Magnetization steps of spins 1/2 on a 12-site fragment of the face-centred cubic lattice

All 12 sites have spin s = 1/2. H = Σ J Sᵢ·Sⱼ over 21 bonds:
J = 1 on 1–3, 1–4, 1–7, 1–8, 2–4, 2–8, 3–5, 3–7, 3–9, 4–5, 4–8, 5–6, 5–9, 6–9, 7–10, 7–11, 8–10, 9–11, 10–11, 10–12, 11–12
Bound the lowest energy E(S) of each total spin. With M the total Sᶻ, which M are provably the ground state's in H − hM?

Bounds on E(S) are rounded outwards (lower ones down, upper ones up), and the largest ε is rounded up. Gaps, steps and percentages come from the printed numbers.

The polarized state has E(6) = 21×0.25 = 5.25. A magnon Σ uᵢS⁻ᵢ lowers this by ε if εuᵢ = Σⱼ J sⱼ(uᵢ − uⱼ). Here Σⱼ J sⱼ is 2 on {1,3,4,5,7…11} and 1 on {2,6,12}, which leads to ε(ε − 1)(ε − 2)(ε − 3)(ε⁴ − (15/2)ε³ + (77/4)ε² − (153/8)ε + 87/16)² = 0. The largest ε is the top root of ε⁴ − (15/2)ε³ + (77/4)ε² − (153/8)ε + 87/16, just under 3.0795 (2-fold). Magnons are bosons whose hard cores and SᶻSᶻ repulsion (J > 0) only raise the energy, so E(6 − k) ≥ 5.25 − 3.0795k, and ε is the saturation field.

For S = 3, split H − (75/32)M into solvable pieces, whose minima add up to a lower bound. S(A) sums the spins on the sites A, and a ⊗ b → c gives the sizes of two spins and of their sum. M′ is a piece's own M:
  (3/16) S₄·S₅ − (3/16)M′ is least at 1/2 ⊗ 1/2 → 0: (3/16)×(−3/4) − (3/16)×0 = −9/64; likewise S₈·S₁₀ and S₉·S₁₁
  (1/4) S₄·S(1,2) − (3/8)M′ is least at 1/2 ⊗ 1 → 1/2: (1/4)×(−1) − (3/8)×(1/2) = −7/16; likewise S₅·S(3,6), S₈·S(1,2), S₉·S(3,6), S₁₀·S(7,12) and S₁₁·S(7,12)
  (5/16) S₄·S(2,5) − (15/32)M′ is least at 1/2 ⊗ 1 → 1/2: (5/16)×(−1) − (15/32)×(1/2) = −35/64; likewise S₅·S(4,6), S₈·S(2,10), S₉·S(6,11), S₁₀·S(8,12) and S₁₁·S(9,12)
  (13/32) S(1,3,7)² − (39/32)M′ is least at spin 1/2: (13/32)×(3/4) − (39/32)×(1/2) = −39/128
  (9/32) S(1,4,8)² is least at spin 1/2: (9/32)×(3/4) = 27/128; likewise S(3,5,9)² and S(7,10,11)²
  (7/32) S(2,4,8)² − (21/32)M′ is least at spin 1/2: (7/32)×(3/4) − (21/32)×(1/2) = −21/128; likewise S(5,6,9)² and S(10,11,12)²
  (3/16) S(1,5)·S(3,4) − (3/16)M′ is least at 1 ⊗ 1 → 0: (3/16)×(−2) − (3/16)×0 = −3/8; likewise S(1,10)·S(7,8) and S(3,11)·S(7,9)
Bonds in several pieces get their full J: 13/16 + 3/16 = 1 on 1–3; 9/16 + 1/4 + 3/16 = 1 on 1–4; 7/16 + 5/16 + 1/4 = 1 on 2–4; 2×5/16 + 2×3/16 = 1 on 4–5; 9/16 + 7/16 = 1 on 4–8 (and bonds equivalent by symmetry). The pieces' fields total 39/32 + 2×3/8 + 2×3/16 = 75/32 on 1, 3, 7; 21/32 + 2×15/32 + 2×3/8 = 75/32 on 2, 6, 12; 21/32 + 2×15/32 + 3/8 + 2×3/16 = 75/32 on 4, 5, 8, 9, 10, 11. Subtract the squares' s(s+1) terms, 549/128. The sum is −3×9/64 − 6×7/16 − 6×35/64 − 39/128 + 3×27/128 − 3×21/128 − 3×3/8 − 549/128 = −381/32, so at M = S, E(S) ≥ −381/32 + (75/32)S.

A moment bound minimizes ⟨H⟩ requiring only ⟨O†O⟩ ≥ 0 for spin polynomials O of a given degree (at degree 3, scalars and vectors on connected sites), and that S² acts as S(S+1) in the moments used. From degree 2 it also uses two facts about a sector's lowest state: ⟨[H, Sᵢ·Sⱼ×Sₖ]⟩ = 0, and ⟨[O, [H, O]]⟩ ≥ 0 for O = Σ c Sᵢ·Sⱼ. At S = 3 the sizes are 14 (<0.1 s), 279 (0.3 s) and 1105 (2 s) moments. Certified bounds on E(S), with the pieces retuned for each S:
S | multiplets | magnons ≥ | pieces ≥ | degree 1 ≥ | degree 2 ≥ | degree 3 ≥ | trial ≤
5 | 11 | 2.170 | 1.875 | −3.382 | 2.048 | 2.170 | 2.171
4 | 54 | −0.909 | −1.500 | −5.682 | −0.873 | −0.716 | −0.657
3 | 154 | −3.989 | −4.875 | −7.482 | −3.142 | −3.041 | −2.984
2 | 275 | −7.068 | −6.750 | −8.795 | −4.719 | −4.591 | −4.480
1 | 297 | −10.148 | −6.750 | −9.645 | −5.643 | −5.501 | −5.365
0 | 132 | −13.227 | −6.750 | −10.060 | −6.057 | −6.021 | −6.018

Relative to the spectrum's width, about 5.25 + 6.018 = 11.268, the worst gaps to the trial energies are 64% for magnons (at S = 0), 20% for pieces (at S = 2), 49% for degree 1 (at S = 5), 2.5% for degree 2 (at S = 1) and 1.2% for degree 3 (at S = 1).

M = S is lowest wherever its trial energy − hS is below the lower bound − hS′ of every other spin S′. That proves these steps below saturation:
  M = 0 between h = 0 and −5.501 + 6.018 = 0.517
  M = 1 between h = −5.365 + 6.021 = 0.656 and −4.591 + 5.365 = 0.774
  M = 2 between h = −4.48 + 5.501 = 1.021 and −3.041 + 4.48 = 1.439
  M = 3 between h = −2.984 + 4.591 = 1.607 and −0.716 + 2.984 = 2.268
  M = 4 between h = −0.657 + 3.041 = 2.384 and 2.17 + 0.657 = 2.827
  M = 5 between h = 2.171 + 0.716 = 2.887 and 5.25 − 2.171 = 3.079
The widest of these, at 1/2 of the full M, spans 21% of the saturation field.